Density-matrix bounds for AlO₂⁻ as the Al–O1 bond stretches, (8e, 8o)

The model geometry is linear, with these bond lengths in Å: each Al–O 1.63. From there Al–O1 is set to r = 1.4, 1.63, 2, 2.4, 2.8, 3.3 and 4.1 Å, the pieces moving rigidly. At each point H is the Coulomb Hamiltonian of 8 electrons in the 8 natural orbitals of a ¹A₁ CASSCF/def2-SVP solution, with 11 inner orbitals (7 a₁, 2 b₁, 2 b₂) kept full. This finite model is defined by its integrals in double precision, and its lower bounds say nothing about the continuum.

Orbitals at 1.63 Å (C2v labels; main atomic weights; outer means beyond the valence shells):
1 (a₁): σ(Al–O1); O1 2p 63%, Al 3s 22%
2 (a₁): σ(Al–O2); O2 2p 70%, O1 2p 9%
3 (b₁), 4 (b₂): π(Al–O2); O2 2p 86%, Al 3p 11%
5 (a₁): σ*(Al–O); Al 3s 56%, O2 2p 12%, non-valence 17%
6 (b₁), 7 (b₂): partly outer O2 pπ
8 (a₁): partly outer σ

E(r) is H's lowest singlet eigenvalue, in millihartree (mEh) from −391.444 hartree. The correlation energy will mean its depth below the restricted Hartree–Fock solution of H that is reached from Φ, the closed-shell determinant of these orbitals with most weight in that state. How do the lower bounds hold up along this path, and do MP2 or coupled cluster fall below them?

Energy bounds are rounded outwards (lower ones down, upper ones up), and MP2, CCSD and CCSD(T) energies towards E. The bounds' gaps, and the percentages that follow, come from the printed numbers.

⟨H⟩ is linear in the one- and two-electron density matrices (the moments), so its minimum under conditions that every state obeys is a lower bound, here certified in interval arithmetic. The minimizing moments are called the optimum. With annihilators a, occupations n = a†a and their total N, ⟨B†B⟩ ≥ 0 for any linear combination B of monomials aa (D), a†a† (Q) or a†a (G). For aaa (T1) or a†aa (T2), the three-electron terms cancel in ⟨B†B + BB†⟩ ≥ 0. The moments are spin-invariant, and obey the sum rules ⟨X(N − 8)⟩ = ⟨XS_z⟩ = 0 for X = 1 or a†a.

Full CI gives the trial state Ψ (¹A₁), which is numerically exact, so the gaps below are the lower bounds' own slack.
r | natural occupations | weight of Φ | correlation energy | E ≤
1.4 Å | 1.99 1.97 1.97 1.97 0.03 0.03 0.03 0.01 | 0.95 | 125 | −75.366
1.63 Å | 1.98 1.97 1.97 1.97 0.04 0.03 0.03 0.01 | 0.94 | 131 | −131.510
2 Å | 1.97 1.96 1.96 1.88 0.13 0.04 0.04 0.02 | 0.89 | 154 | −83.221
2.4 Å | 1.97 1.96 1.96 1.75 0.26 0.04 0.04 0.02 | 0.83 | 175 | −28.938
2.8 Å | 1.97 1.96 1.96 1.67 0.34 0.04 0.04 0.02 | 0.79 | 182 | 10.523
3.3 Å | 1.97 1.96 1.96 1.55 0.45 0.04 0.04 0.03 | 0.73 | 188 | 42.155
4.1 Å | 1.97 1.96 1.96 1.30 0.70 0.04 0.04 0.03 | 0.61 | 206 | 67.488

Lower bounds, with each gap as a share of the correlation energy:
r | DQ | DQG | DQG+T1 | DQG+T1+T2
1.4 Å | −671 (477%) | −79.01 (2.9%) | −77.86 (2.0%) | −75.828 (0.37%)
1.63 Å | −767 (485%) | −135.74 (3.2%) | −134.25 (2.1%) | −132.001 (0.37%)
2 Å | −1000 (595%) | −90.36 (4.6%) | −86.94 (2.4%) | −83.812 (0.38%)
2.4 Å | −1014 (563%) | −38.30 (5.3%) | −33.33 (2.5%) | −29.632 (0.40%)
2.8 Å | −1001 (556%) | 0.00 (5.8%) | 5.91 (2.5%) | 9.769 (0.41%)
3.3 Å | −985 (546%) | 30.63 (6.1%) | 37.35 (2.6%) | 41.350 (0.43%)
4.1 Å | −964 (501%) | 54.78 (6.2%) | 62.44 (2.5%) | 66.613 (0.42%)
mean seconds | 0.04 | 0.09 | 0.2 | 1.4

Next is the DQG optimum, uncertified. An eigenvalue is the least value of a condition's mean square over B with coefficients of norm 1 (– if above −10⁻⁵).
r | DQG gap | largest difference from Ψ's occupations | T1 eigenvalue | T2 eigenvalue | gap closed by T1
1.4 Å | 3.644 | 0.0034 | −0.0020 | −0.0033 | 32%
1.63 Å | 4.23 | 0.0046 | −0.0027 | −0.0042 | 35%
2 Å | 7.139 | 0.013 | −0.0083 | −0.011 | 48%
2.4 Å | 9.362 | 0.020 | −0.012 | −0.012 | 53%
2.8 Å | 10.523 | 0.024 | −0.013 | −0.014 | 56%
3.3 Å | 11.525 | 0.029 | −0.015 | −0.015 | 58%
4.1 Å | 12.708 | 0.029 | −0.016 | −0.019 | 60%

At 1.63 Å, Ψ has the leading weights |22220000⟩ 0.941, |22110110⟩ 0.0098, |21121100⟩ 0.0076 (digits are occupations of that point's natural orbitals, in order). The DQG optimum violates T1, for example on orbitals 1 [σ(Al–O1)], 5 [σ*(Al–O)] and 8 [partly outer σ]. For B = a₈↑a₅↑a₁↑ (braces are anticommutators), {B†, B} = n₁↑n₅↑n₈↑ + (1−n₁↑)(1−n₅↑)(1−n₈↑) = 1 − n₁↑ − n₅↑ − n₈↑ + n₁↑n₅↑ + n₁↑n₈↑ + n₅↑n₈↑ has the mean 0.0001 in Ψ, but −0.0009 in that optimum. Alone, this inequality gives E ≥ −135.65, closing 2.1% of the gap.

That optimum also violates T2, for example on orbitals 1 [σ(Al–O1)], 3 [π(Al–O2)], 5 [σ*(Al–O)] and 8 [partly outer σ]. Take B₁ = a†₃↓a₅↓a₁↑ and B₂ = a†₃↓a₈↓a₁↑.
rounded mean of | Ψ | DQG
{B₁†, B₁} = n₁↑(1−n₃↓)n₅↓ + (1−n₁↑)n₃↓(1−n₅↓) = n₃↓ − n₁↑n₃↓ + n₁↑n₅↓ − n₃↓n₅↓ | 0.0073 | 0.0052
{B₂†, B₂} = n₁↑(1−n₃↓)n₈↓ + (1−n₁↑)n₃↓(1−n₈↓) | 0.0044 | 0.0021
{B₁†, B₂} = [n₁↑(1−n₃↓) − (1−n₁↑)n₃↓]a†₅↓a₈↓ = (n₁↑ − n₃↓)a†₅↓a₈↓ | 0.0046 | 0.0041
In the last column the cross term's size exceeds the Cauchy–Schwarz limit √(0.0052×0.0021) = 0.0033. For B = B₁ − B₂, ⟨B†B + BB†⟩ = 0.0052 + 0.0021 − 2×0.0041 = −0.0009, against 0.0025 in Ψ. Alone, this 2×2 block gains next to nothing.

At 4.1 Å, where the DQG gap is largest in mEh, Ψ has the leading weights |22220000⟩ 0.612, |22202000⟩ 0.326, |21120110⟩ 0.0080. The DQG optimum violates T1, for example on orbitals 2 [π(Al–O2)] and 6 [π*(Al–O2)]. For B = a₆↑a₂↓a₂↑, {B†, B} = n₂↑n₂↓n₆↑ + (1−n₂↑)(1−n₂↓)(1−n₆↑) = 1 − n₂↑ − n₂↓ − n₆↑ + n₂↑n₂↓ + n₂↑n₆↑ + n₂↓n₆↑ has the mean 0.001 in Ψ, but −0.005 in that optimum. Alone, this inequality gives E ≥ 55.07, closing 2.3% of the gap.

That optimum also violates T2, for example on orbitals 3 [π(Al–O2)] and 6, 7 [π*(Al–O2)]. For B = a†₆↓a₇↑a₃↑, {B†, B} = n₃↑(1−n₆↓)n₇↑ + (1−n₃↑)n₆↓(1−n₇↑) = n₆↓ − n₃↑n₆↓ + n₃↑n₇↑ − n₆↓n₇↑ has the mean 0.001 in Ψ, but −0.004 in that optimum. Alone, this inequality gives E ≥ 54.84, closing 0.5% of the gap.

MP2, CCSD (iterated from the CISD amplitudes) and CCSD(T) are floating-point values for the same H, on the restricted Hartree–Fock solution that Φ relaxes to. A value below a lower bound is marked with the first rung that shows it. Unmarked values lie above E.
r | HOMO–LUMO gap (hartree) | MP2 | CCSD | CCSD(T)
1.4 Å | 1.02 | −73.1 | −74.15 | −74.51
1.63 Å | 0.91 | −127.7 | −130.12 | −130.61
2 Å | 0.56 | −68.4 | −80.7 | −82.19
2.4 Å | 0.41 | −3.8 | −25.1 | −27.98
2.8 Å | 0.34 | 38.6 | 15.2 | 11.00
3.3 Å | 0.27 | 73.7 | 47.9 | 40.89 < DQG+T1+T2
4.1 Å | 0.19 | 109.6 | 75.9 | 54.5 < DQG
CCSD(T) is below this H's exact energy at 3.3 Å and 4.1 Å, at 4.1 Å by at least 66.613 − 54.5 = 12.113 mEh (5.9% of the correlation energy).

One point's lower bound and another's upper bound enclose E(4.1 Å) − E(1.63 Å), which the trial energies put at 198.998.
conditions | at least | at most | width over that
DQG | 54.78 − (−131.510) = 186.29 | 67.488 − (−135.74) = 203.228 | 8.5%
DQG+T1 | 62.44 − (−131.510) = 193.95 | 67.488 − (−134.25) = 201.738 | 3.9%
DQG+T1+T2 | 66.613 − (−131.510) = 198.123 | 67.488 − (−132.001) = 199.489 | 0.69%
DQG proves that 1.63 Å is the lowest of these points in this orbital space, whereas DQ cannot rule out 1.4 Å, 2 Å, 2.4 Å, 2.8 Å, 3.3 Å or 4.1 Å.